Anticommutation bounds for Ising bonds with mixed axes in a field on a sawtooth chain of 7 triangles

With Pauli matrices X, Y, Z on 15 sites, H is the sum of
2XᵢXⱼ on i–j = 1–2, 2–3, 3–4, 3–5, 5–6, 5–7, 6–7, 7–8, 8–9, 9–10, 9–11, 10–11, 11–13, 12–13, 13–14, 14–15
ZᵢZⱼ on i–j = 1–3, 4–5, 7–9, 11–12, 13–15
−Zᵢ on every site
Bound its lowest eigenvalue E₀.

Bounds, including those on the stars' eigenvalues, are rounded outwards (lower ones down, upper ones up). Percentages come from the printed bounds.

The 36 terms alone give E₀ ≥ −16×2 − 20×1 = −52. If strings P anticommute in pairs, (Σ cP)² = Σ c². Split H into such groups, and add up their minima:
  2X₁X₂ − Z₁ ≥ −√5
  2X₂X₃ − Z₂ ≥ −√5
  2X₃X₄ − Z₄ ≥ −√5
  2X₃X₅ + Z₁Z₃ ≥ −√5
  2X₅X₆ − Z₆ ≥ −√5
  2X₅X₇ − Z₅ ≥ −√5
  2X₆X₇ − Z₇ ≥ −√5
  2X₇X₈ − Z₈ ≥ −√5
  2X₈X₉ − Z₉ ≥ −√5
  2X₉X₁₀ + Z₇Z₉ ≥ −√5
  2X₉X₁₁ + Z₁₁Z₁₂ ≥ −√5
  2X₁₀X₁₁ − Z₁₀ ≥ −√5
  2X₁₁X₁₃ − Z₁₃ ≥ −√5
  2X₁₂X₁₃ − Z₁₂ ≥ −√5
  2X₁₃X₁₄ − Z₁₄ ≥ −√5
  2X₁₄X₁₅ − Z₁₅ ≥ −√5
  the 4 terms left, one by one, ≥ −4
So E₀ ≥ −16×√5 − 4×1 ≥ −39.778.

Halving some terms between two groups does better:
  X₁X₂ − Z₁ ≥ −√2
  X₁X₂ − Z₂ ≥ −√2
  2X₂X₃ + Z₁Z₃ ≥ −√5
  X₃X₄ − Z₃ ≥ −√2
  X₃X₄ − Z₄ ≥ −√2
  2X₃X₅ + Z₄Z₅ ≥ −√5
  X₅X₆ − Z₅ ≥ −√2
  X₅X₆ − Z₆ ≥ −√2
  2X₅X₇ − Z₇ ≥ −√5
  2X₆X₇ + Z₇Z₉ ≥ −√5
  2X₇X₈ − Z₈ ≥ −√5
  2X₈X₉ − Z₉ ≥ −√5
  2X₉X₁₀ − Z₁₀ ≥ −√5
  2X₉X₁₁ − Z₁₁ ≥ −√5
  2X₁₀X₁₁ + Z₁₁Z₁₂ ≥ −√5
  2X₁₁X₁₃ + Z₁₃Z₁₅ ≥ −√5
  2X₁₂X₁₃ − Z₁₂ ≥ −√5
  2X₁₃X₁₄ − Z₁₃ ≥ −√5
  X₁₄X₁₅ − Z₁₄ ≥ −√2
  X₁₄X₁₅ − Z₁₅ ≥ −√2
So E₀ ≥ −8×√2 − 12×√5 ≥ −38.147.

Or split H into stars, each with the field on a site and half of each of its bonds. Their lowest eigenvalues are at least −1.803 for {1,4,12,15}, −2.237 for {2,6,8,10,14} and −3.355 for {3,5,7,9,11,13}, so E₀ ≥ −38.527.

From above, take a stabilizer state with Z₆ = Z₁₀ = +1 and X₁X₂ = X₂X₃ = X₃X₄ = X₃X₅ = X₅X₇ = X₇X₈ = X₈X₉ = X₉X₁₁ = X₁₁X₁₃ = X₁₂X₁₃ = X₁₃X₁₄ = X₁₄X₁₅ = −1. The other 22 terms average 0, as each anticommutes with one of these (X₅X₆ with Z₆, X₆X₇ with Z₆, X₉X₁₀ with Z₁₀, X₁₀X₁₁ with Z₁₀, Z₁Z₃ with X₁X₂, Z₄Z₅ with X₃X₄, Z₇Z₉ with X₅X₇, Z₁₁Z₁₂ with X₉X₁₁, …). So E₀ ≤ −12×2 − 2×1 = −26.

A Lanczos vector on 32,768 states certifies E₀ ≤ −28.06878. Relative to that upper bound, the groups are 36% off, the stars 37% and the stabilizer state 7.4%. A moment bound minimizes ⟨H⟩ requiring only ⟨O†O⟩ ≥ 0, for O in the span of 1 and:
  the 45 single Paulis (176 moments after symmetry): E₀ ≥ −33.260, 18% off
  the 36 terms, knowing only which anticommute (Lovász): E₀ ≥ −37.736, 34% off
  the terms, with their true products (305 moments): E₀ ≥ −28.990, 3.3% off
  + all strings on a site or bond (2773 moments, 7 s): E₀ ≥ −28.097, 0.10% off
  + products of touching terms (3487 moments, 13 s): E₀ ≥ −28.0778, 0.032% off

Uncertified means of each type of term:
term | Lovász | last relaxation | a ground state
XX | −0.848 | −0.698 | −0.698
ZZ | −0.530 | −0.082 | −0.073
Z | 0.530 | 0.355 | 0.357